Onsager's bound for 69 ions in a round harmonic trap

69 classical point ions move in three dimensions: 8 of kind A (charge q = 3, stiffness s = 1), 30 of kind B (charge q = 1, stiffness s = 2), 6 of kind C (charge q = 1, stiffness s = 3) and 25 of kind D (charge q = 1, stiffness s = 6). A pair at distance r has the energy qq′/r, and the trap gives each particle qsρ²/2, where ρ is its distance from the centre. Enclose the lowest energy E₀.

Bounds are rounded outwards (lower ones down, upper ones up). Percentage gaps come from the printed bounds.

Onsager's idea is to smear each charge over a ball of radius a. By Newton's theorem that can only lower the repulsions, and it adds the self-energy 3q²/(5a). The result is a charged fluid, whose energy is convex in its density, so it can't lie below the fluid's equilibrium.

The fluid. A layer that encloses the charge y balances at ρ³ = y/s, and adds (3/2)(sy²)^(1/3) per unit charge, whose integral is 0.9(sy⁵)^(1/3). Stiffer kinds lie inside, with empty gaps between them.
kind | y | ρ | energy
D | 0 to 25 | 0 to 1.609 | 349.56
C | 25 to 31 | 2.027 to 2.178 | 119.64
B | 31 to 61 | 2.493 to 3.124 | 724.97
A | 61 to 85 | 3.936 to 4.397 | 628.18
The total is 1822.35.

Smearing also raises a particle's trap energy by (3/10)qsa². The two costs are least at a³ = q/s, when the ball has the fluid's density, and then total 0.9q²/a. The table uses the unrounded a.
kind | a | cost each | cost in all
A | 1.4422 | 5.61623 | 44.93
B | 0.7937 | 1.13393 | 34.02
C | 0.6934 | 1.29802 | 7.79
D | 0.5503 | 1.63541 | 40.89
Subtracting 127.63 gives E₀ ≥ 1694.7.

The best of 300 numerical descents gives 1694.7 ≤ E₀ ≤ 1717.6. Its particles lie at these ρ:
kind | fluid | crystal | 2a | median distance to the nearest particle of any kind
A | 3.94–4.40 | 8 at 3.98–4.01 | 2.88 | 1.95
B | 2.49–3.12 | 30 at 2.76–2.84 | 1.59 | 1.50
C | 2.03–2.18 | 6 at 2.11–2.12 | 1.39 | 1.20
D | 0.00–1.61 | 3 at 0.45–0.52, 22 at 1.16–1.32 | 1.10 | 0.89

Overlapping balls account for 0.6% of the gap (uncertified, from unrounded values): 3 AB pairs within 2.24, the closest at 2.20 (under 0.1%); 6 AC pairs within 2.14, the closest at 1.90 (under 0.1%); 30 BB pairs within 1.59, the closest at 1.42 (under 0.1%); 9 CD pairs within 1.24, the closest at 1.15 (under 0.1%) and 72 DD pairs within 1.10, the closest at 0.84 (0.6%). The rest is the smeared crystal's energy above the fluid's. Relative to the correlation energy, 104.8, by which the crystal undercuts the 1822.35 of the fluid, the gap is 22%. Other shapes, each at its best size, do no better:
smearing | lower bound | gap
hollow spheres | 1688.3 | 28%
Gaussian clouds | 1690.3 | 26%
balls of one radius, 0.808 | 1674.2 | 41%

By the virial theorem the trap holds a third of E₀, so in any ground state its energy is between 564.9 and 572.6.